A lower bound worked in full for triplet ozone (O₃) with O1–O2 at 2.2 Å, (4e, 4o)

The model geometry, chosen for the triplet, is C2v, with these bond lengths in Å: O1–O2, O2–O3 1.27. Angle: O1–O2–O3 131°. From there O1–O2 is set to 2.2 Å, the pieces moving rigidly. H is the Coulomb Hamiltonian of 4 electrons in the 4 natural orbitals of a ³A″ CASSCF/cc-pVDZ solution, with 10 inner orbitals (8 a′, 2 a″) kept full.

Orbitals (Cs labels; main atomic weights):
1 (a′): σ(O1–O2); O1 2p 50%, O2 2p 39%
2 (a′): O1 2p
3 (a″): π*(O2–O3); O3 2p 80%, O2 2p 20%
4 (a′): σ*(O1–O2); O1 2p 49%, O2 2p 41%

With E_pq = Σ_σ a†_pσ a_qσ, and leaving out the constant energy of the nuclei and inner orbitals, H = Σ h_pq E_pq + ½ Σ (pq|rs)(E_pq E_rs − δ_qr E_ps). The integrals below, rounded to whole millihartrees (mEh), define this finite model, whose lower bounds say nothing about the continuum. Those not related to them by permutation symmetry are zero.
h₁₁ = −1703, h₂₂ = −1795, h₃₃ = −1434, h₄₄ = −1645, h₁₂ = −1, h₁₄ = −139, h₂₄ = −1
(11|11) = 489, (22|22) = 826, (33|33) = 701, (44|44) = 521, (11|22) = 480, (11|33) = 337, (11|44) = 502, (22|33) = 178, (22|44) = 492, (33|44) = 343
(12|12) = 20, (13|13) = 8, (14|14) = 264, (24|24) = 22, (34|34) = 8
(11|12) = 1, (11|14) = 34, (12|14) = −1, (12|24) = 21, (12|44) = 1, (13|34) = −8, (14|22) = 260, (14|33) = −155, (14|44) = 31, (22|24) = 1, (24|33) = 1, (24|44) = 1

Enclose its lowest triplet energy E by a trial state and a certificate short enough to check.

Energy bounds are rounded outwards (lower ones down, upper ones up), and floors on eigenvalues and the certificate's constant are rounded down. Gaps come from the printed energies.

The determinant Φ with occupations |2110⟩ and parallel open spins has E₀ = 2h₁₁ + h₂₂ + h₃₃ + (11|11) + 2(11|22) + 2(11|33) + (22|33) − (12|12) − (13|13) = −4362. These orthogonal functions have its spin:
E₄₁²Φ/2, with coupling to Φ (14|14) = 264, lies −2h₁₁ + 2h₄₄ − (11|11) + (44|44) − 2(11|22) − 2(11|33) + 2(22|44) + 2(33|44) + (12|12) + (13|13) − (24|24) − (34|34) = 182 above it
E₄₂E₂₁Φ, with squared norm 2 and coupling to Φ h₁₄ + (11|14) + (12|24) + (14|22) + (14|33) = 21
E₃₁E₄₃Φ, with squared norm 2 and coupling to Φ −h₁₄ − (11|14) + (12|24) + 2(13|34) − (14|22) − (14|33) = 5
On Φ and these, H − E₀ has the lower triangle [0; 264, 182; 21, −37, −30; 5, 11, −236, −86]. The coefficients 1, −0.72, −0.25, −0.19 give E ≤ −4362 − 335.9212/1.7156 ≤ −4557.80. Full CI, which is numerically exact, gives E ≤ −4573.516, so the correlation energy E₀ − E is 211.516 mEh.

On 4 electrons, H is a sum over pairs of K = (h + h′)/3 + v, where h and h′ act on the pair's two electrons and v is their repulsion. A triplet has on average 2 singlet and 4 triplet pairs. Each costs at least K's lowest eigenvalue for its spin (the D condition). The normalized pair 11 has 2×(−1703)/3 + 489 = −646.3, and 12 has (−1703 − 1795)/3 + 480 ± 20. Here are K's blocks, as rounded lower triangles, each with a floor on its eigenvalues that was proved by exact elimination.
Singlet 11, 12, 14, 22, 24, 33, 44: [−646.3; 0.9, −666.0; −17.4, −1.3, −350.0; 20.0, −0.5, 29.7, −370.7; −1.4, 234.7, 0.7, 0.9, −632.7; 8.0, 0, −11.3, 0, 0, −255.0; 264.0, 0, −21.7, 22.0, 0.9, 8.0, −575.7] ≥ −885.0
Singlet 13, 23, 34: [−700.7; −0.3, −898.3; −209.3, 0.7, −675.3] ≥ −898.5
Triplet 12, 14, 24: [−706.0; 0.7, −878.0; −192.7, 0.7, −676.7] ≥ −884.8
Triplet 13, 23, 34: [−716.7; −0.3, −898.3; 193.3, −0.7, −691.3] ≥ −898.5
So E ≥ −2×898.5 − 4×898.5 = −5391.0, a gap of 386% of the correlation energy.

Holes give the Q condition. The full shell has the Fock elements F₁₁ = −1703 + 489 + 2×480 − 20 + 2×337 − 8 + 2×502 − 264 = 1132, F₂₂ = −1795 + 826 + 2×480 − 20 + 2×178 + 2×492 − 22 = 1289, F₃₃ = −1434 + 701 + 2×337 − 8 + 2×178 + 2×343 − 8 = 967, F₄₄ = −1645 + 521 + 2×502 − 264 + 2×492 − 22 + 2×343 − 8 = 1256, F₁₂ = 2, F₁₄ = 123 and F₂₄ = 4, and the energy tr(h + F) = −1933. Its 4 holes have −F for h and the same repulsion, and form 2 singlet and 4 triplet pairs.
Singlet 11, 12, 14, 22, 24, 33, 44: [−265.7; 0.5, −307.0; −9.9, −2.3, −30.0; 20.0, −0.9, 29.7, −33.3; −1.4, 240.0, 0.3, −0.5, −334.3; 8.0, 0, −11.3, 0, 0, 56.3; 264.0, 0, −14.1, 22.0, −0.5, 8.0, −316.3] ≥ −561.2
Singlet 13, 23, 34: [−354.7; −0.7, −574.0; −204.0, −0.3, −390.0] ≥ −577.3
Triplet 12, 14, 24: [−347.0; −0.3, −558.0; −198.0, 0.3, −378.3] ≥ −561.3
Triplet 13, 23, 34: [−370.7; −0.7, −574.0; 188.0, 0.3, −406.0] ≥ −577.4
So E ≥ −1933 − 2×577.3 − 4×577.4 = −5397.2, a gap of 389%.

Subtracting squares first does better. Let γ_pq = ⟨E_pq⟩ and Γ_pq,rs = Σ_στ ⟨a†_pσ a†_qτ a_sτ a_rσ⟩ = Γ_qp,sr = Γ_rs,pq in a real state, so that ⟨H⟩ = Σ h_pq γ_pq + ½ Σ (pr|qs) Γ_pq,rs. ‖B‖² is ⟨B†B⟩ summed over any spin components.
s₁ = ‖E₁₄ + 0.87E₂₂ − 0.84E₃₃ + 0.67E₄₁‖² = 0.4489γ₁₁ + 0.7569γ₂₂ + 0.7056γ₃₃ + γ₄₄ + 1.4489Γ₁₄,₄₁ + 0.7569Γ₂₂,₂₂ − 1.4616Γ₂₃,₂₃ + 0.7056Γ₃₃,₃₃ + 1.34Γ₁₁,₄₄ + 2.9058Γ₁₂,₄₂ − 2.8056Γ₁₃,₄₃
s₂ = ‖−0.99E₃₃ + 0.09E₁₂ + 0.04E₄₂ + 1‖² = 1 + 0.0097γ₂₂ − 0.9999γ₃₃ + 0.18γ₁₂ + 0.08γ₂₄ + 0.0081Γ₁₂,₂₁ + 0.0016Γ₂₄,₄₂ + 0.9801Γ₃₃,₃₃ + 0.0072Γ₁₂,₂₄ − 0.1782Γ₁₃,₂₃ − 0.0792Γ₂₃,₄₃
s₃ = ‖E₁₂ + 0.84E₄₂ + 0.19E₃₃ + 0.06‖² = 0.0036 + 1.7056γ₂₂ + 0.0589γ₃₃ + 0.12γ₁₂ + 0.1008γ₂₄ + Γ₁₂,₂₁ + 0.7056Γ₂₄,₄₂ + 0.0361Γ₃₃,₃₃ + 1.68Γ₁₂,₂₄ + 0.38Γ₁₃,₂₃ + 0.3192Γ₂₃,₄₃

In ⟨H⟩ − 137.8s₁ − 37.2s₂ − 8.7s₃, these coefficients change:
constant: −37.2 − 0.0036×8.7 ≥ −37.24
γ₁₁: −1703 − 0.4489×137.8 ≈ −1764.86
γ₂₂: −1795 − 0.7569×137.8 − 0.0097×37.2 − 1.7056×8.7 ≈ −1914.5
γ₃₃: −1434 − 0.7056×137.8 + 0.9999×37.2 − 0.0589×8.7 ≈ −1494.55
γ₄₄: −1645 − 137.8 = −1782.8
γ₁₂: −2 − 0.18×37.2 − 0.12×8.7 = −9.74
γ₂₄: −2 − 0.08×37.2 − 0.1008×8.7 ≈ −5.85
Γ₁₂,₂₁: 20 − 0.0081×37.2 − 8.7 ≈ 11
Γ₁₄,₄₁: 264 − 1.4489×137.8 ≈ 64.34
Γ₂₂,₂₂: 413 − 0.7569×137.8 ≈ 308.7
Γ₂₃,₂₃: 178 + 1.4616×137.8 ≈ 379.41
Γ₂₄,₄₂: 22 − 0.0016×37.2 − 0.7056×8.7 ≈ 15.8
Γ₃₃,₃₃: 350.5 − 0.7056×137.8 − 0.9801×37.2 − 0.0361×8.7 ≈ 216.49
Γ₁₁,₄₄: 264 − 1.34×137.8 ≈ 79.35
Γ₁₂,₂₄: 42 − 0.0072×37.2 − 1.68×8.7 ≈ 27.12
Γ₁₂,₄₂: 520 − 2.9058×137.8 ≈ 119.58
Γ₁₃,₂₃: 0.1782×37.2 − 0.38×8.7 ≈ 3.32
Γ₁₃,₄₃: −310 + 2.8056×137.8 ≈ 76.61
Γ₂₃,₄₃: 2 + 0.0792×37.2 − 0.3192×8.7 ≈ 2.17
Sharing each, unrounded, among its equal moments gives new integrals, and a new K.
Singlet 11, 12, 14, 22, 24, 33, 44: [−687.57; −0.88, −735.45; −17.44, −1.98, −616.21; 20.00, −2.30, 29.70, −658.94; −1.41, 27.02, −0.62, 0.03, −724.63; 8.00, 0, −11.31, 0, 0, −563.38; 79.35, 0, −21.68, 22.00, 0.03, 8.00, −667.53] ≥ −757.80
Singlet 13, 23, 34: [−741.47; 0.04, −756.94; −16.03, 0.11, −741.45] ≥ −757.51
Triplet 12, 14, 24: [−757.45; 0.02, −744.89; 0.10, −0.62, −756.24] ≥ −757.47
Triplet 13, 23, 34: [−757.47; 0.04, −756.94; 0.03, −0.11, −757.45] ≥ −757.51
So E ≥ −37.24 − 2×757.80 − 4×757.51 = −4582.88, a gap of 4.4%, and with the short trial state −4582.88 ≤ E ≤ −4557.80.

What each square buys, with the weights optimized afresh each time:
square | E ≥ with those up to it | E ≥ with all but it
s₁ | −4618.5 | −5359
s₂ | −4604.5 | −4618.5
s₃ | −4582.7 | −4604.5

A semidefinite program over all squares of aa, a†a† and a†a (DQG) certifies −4577.58 (a gap of 1.9%, in 0.06 s). Adding T1 and T2′, the sums of two squares of cubic operators whose three-electron terms cancel, gives −4573.530 (a gap of 0.0066%, in 0.2 s).